A Schur complement for a lattice exciton on a triangle with three tails

The bonds ⟨ij⟩ are 1–2, 1–3, 1–4, 2–3, 2–5, 3–6. An electron hops with amplitude −t and a hole with −t′. They have energy U on the same site and V on bonded sites. Enclose the lowest eigenvalue E₀ for
  (a) t = 2; t′ = 3; U = −3; V = −1
  (b) t = 1; t′ = 3; U = −6; V = −1
  (c) t = 1; t′ = 2; U = −12; V = −2

Bounds, including intermediate ones, are rounded outwards (lower ones down, upper ones up). Percentages come from the rounded numbers as printed.

(a) Let ψ depend on the particles' sites, in the order named. No off-diagonal element is positive, so by Perron–Frobenius some ground state is nonnegative and has every symmetry. Up to the site permutations (1 2 3)(4 5 6) and (1 2)(4 5), the amplitudes (with their weights) are ψ₁ on [1,1] (3), ψ₂ on [1,2] (6), ψ₃ on [1,4] (3), ψ₄ on [1,5] (6), ψ₅ on [4,1] (3), ψ₆ on [4,2] (6), ψ₇ on [4,4] (3), ψ₈ on [4,5] (6). The weight w counts the configurations that share an amplitude. H is symmetric for the squared norm Σ wψ², and ⟨H⟩ = Σ wψ(Hψ)/Σ wψ². On the amplitudes, H acts as
  (Hψ)₁ = −3ψ₁ − 10ψ₂ − 3ψ₃ − 2ψ₅
  (Hψ)₂ = −5ψ₁ − 6ψ₂ − 3ψ₄ − 2ψ₆
  (Hψ)₃ = −3ψ₁ − ψ₃ − 4ψ₄ − 2ψ₇
  (Hψ)₄ = −3ψ₂ − 2ψ₃ − 2ψ₄ − 2ψ₈
  (Hψ)₅ = −2ψ₁ − ψ₅ − 6ψ₆ − 3ψ₇
  (Hψ)₆ = −2ψ₂ − 3ψ₅ − 3ψ₆ − 3ψ₈
  (Hψ)₇ = −2ψ₃ − 3ψ₅ − 3ψ₇
  (Hψ)₈ = −2ψ₄ − 3ψ₆

Single out ψ₂, which has the lowest diagonal entry. Call its index a, and write Hₐₖ for the coefficient of ψₖ in (Hψ)ₐ. The block Q of the other amplitudes has no positive off-diagonal element. So for any positive vector u, it exceeds the diagonal matrix of the ratios dₖ = (Qu)ₖ/uₖ by a sum of squares. Eliminating those amplitudes then proves H ≥ E, if E is below every dₖ and Σₖ HₐₖHₖₐ/(dₖ − E) ≤ Hₐₐ − E. With u = (1, …, 1) the ratios are −8, −10, −6, −12, −9, −8, −5, and E = −15 passes:
  50/(−8 + 15) + 9/(−6 + 15) + 4/(−9 + 15) ≤ 8.8096 ≤ −6 + 15 = 9.

With u = (6, 3, 2, 3, 2, 2, 1) the ratios are −11/2, −11, −6, −11, −9, −21/2, −10, and E = −13.91 passes:
  50/(−11/2 + 13.91) + 9/(−6 + 13.91) + 4/(−9 + 13.91) ≤ 7.8978 ≤ −6 + 13.91 = 7.91.

For an upper bound, ψ = (16, 14, 6, 5, 5, 5, 3, 2) has Hψ = (−216, −189, −80, −68, −76, −64, −36, −25) and ⟨H⟩ = (−10368 − 15876 − 1440 − 2040 − 1140 − 1920 − 324 − 300)/(768 + 1176 + 108 + 150 + 75 + 150 + 27 + 24) = −5568/413 ≤ −13.4818. Second-order perturbation theory, Hₐₐ − Σₖ HₐₖHₖₐ/(Hₖₖ − Hₐₐ), gives −6 − 50/3 − 9/4 − 4/3 = −26.25, provably too low.

Hence −13.91 ≤ E₀ ≤ −13.4818, a gap of 4.1% of the trial energy's depth below the best unsymmetrized configuration (at −3). Numerically (uncertified) E₀ ≈ −13.4919, so the lower bound has 98% of the slack.

(b) Now
  (Hψ)₁ = −6ψ₁ − 8ψ₂ − 3ψ₃ − ψ₅
  (Hψ)₂ = −4ψ₁ − 5ψ₂ − 3ψ₄ − ψ₆
  (Hψ)₃ = −3ψ₁ − ψ₃ − 2ψ₄ − ψ₇
  (Hψ)₄ = −3ψ₂ − ψ₃ − ψ₄ − ψ₈
  (Hψ)₅ = −ψ₁ − ψ₅ − 6ψ₆ − 3ψ₇
  (Hψ)₆ = −ψ₂ − 3ψ₅ − 3ψ₆ − 3ψ₈
  (Hψ)₇ = −ψ₃ − 3ψ₅ − 6ψ₇
  (Hψ)₈ = −ψ₄ − 3ψ₆

Single out ψ₁. With u = (1, …, 1) the ratios are −9, −4, −6, −10, −10, −10, −4, and E = −13.85 passes:
  32/(−9 + 13.85) + 9/(−4 + 13.85) + 1/(−10 + 13.85) ≤ 7.7714 ≤ −6 + 13.85 = 7.85.

With u = (6, 3, 2, 3, 2, 2, 1) the ratios are −19/3, −3, −12, −7, −12, −12, −8, and E = −12.41 passes:
  32/(−19/3 + 12.41) + 9/(−3 + 12.41) + 1/(−7 + 12.41) ≤ 6.4074 ≤ −6 + 12.41 = 6.41.

For an upper bound, ψ = (18, 12, 6, 4, 4, 3, 3, 1) has Hψ = (−226, −147, −71, −47, −49, −36, −36, −13) and ⟨H⟩ = (−12204 − 10584 − 1278 − 1128 − 588 − 648 − 324 − 78)/(972 + 864 + 108 + 96 + 48 + 54 + 27 + 6) = −8944/725 ≤ −12.3365. Ignoring the degeneracy H₁₁ = H₇₇, second-order perturbation theory gives −6 − 32 − 9/5 − 1/5 = −40, provably too low.

Hence −12.41 ≤ E₀ ≤ −12.3365, a gap of 1.2% of the trial energy's depth below the best unsymmetrized configuration (at −6). Numerically E₀ ≈ −12.3423, so the lower bound has 92% of the slack.

(c) Now
  (Hψ)₁ = −12ψ₁ − 6ψ₂ − 2ψ₃ − ψ₅
  (Hψ)₂ = −3ψ₁ − 5ψ₂ − 2ψ₄ − ψ₆
  (Hψ)₃ = −2ψ₁ − 2ψ₃ − 2ψ₄ − ψ₇
  (Hψ)₄ = −2ψ₂ − ψ₃ − ψ₄ − ψ₈
  (Hψ)₅ = −ψ₁ − 2ψ₅ − 4ψ₆ − 2ψ₇
  (Hψ)₆ = −ψ₂ − 2ψ₅ − 2ψ₆ − 2ψ₈
  (Hψ)₇ = −ψ₃ − 2ψ₅ − 12ψ₇
  (Hψ)₈ = −ψ₄ − 2ψ₆

Single out ψ₁. With u = (4, 3, 1, 2, 1, 3, 1) the ratios are −23/4, −11/3, −13, −7, −12, −43/3, −3, and E = −14.55 passes:
  18/(−23/4 + 14.55) + 4/(−11/3 + 14.55) + 1/(−7 + 14.55) ≤ 2.5455 ≤ −12 + 14.55 = 2.55.

For an upper bound, ψ = (18, 6, 3, 1, 2, 1, 3, 0) has Hψ = (−260, −87, −47, −16, −32, −12, −43, −3) and ⟨H⟩ = (−14040 − 3132 − 423 − 96 − 192 − 72 − 387)/(972 + 216 + 27 + 6 + 12 + 6 + 27) = −3057/211 ≤ −14.4881. Ignoring the degeneracy H₁₁ = H₇₇, second-order perturbation theory gives −12 − 18/7 − 2/5 − 1/10 ≈ −15.071, provably too low.

Hence −14.55 ≤ E₀ ≤ −14.4881, a gap of 2.5% of the trial energy's depth below the best unsymmetrized configuration (at −12). Numerically E₀ ≈ −14.4976, so the lower bound has 85% of the slack.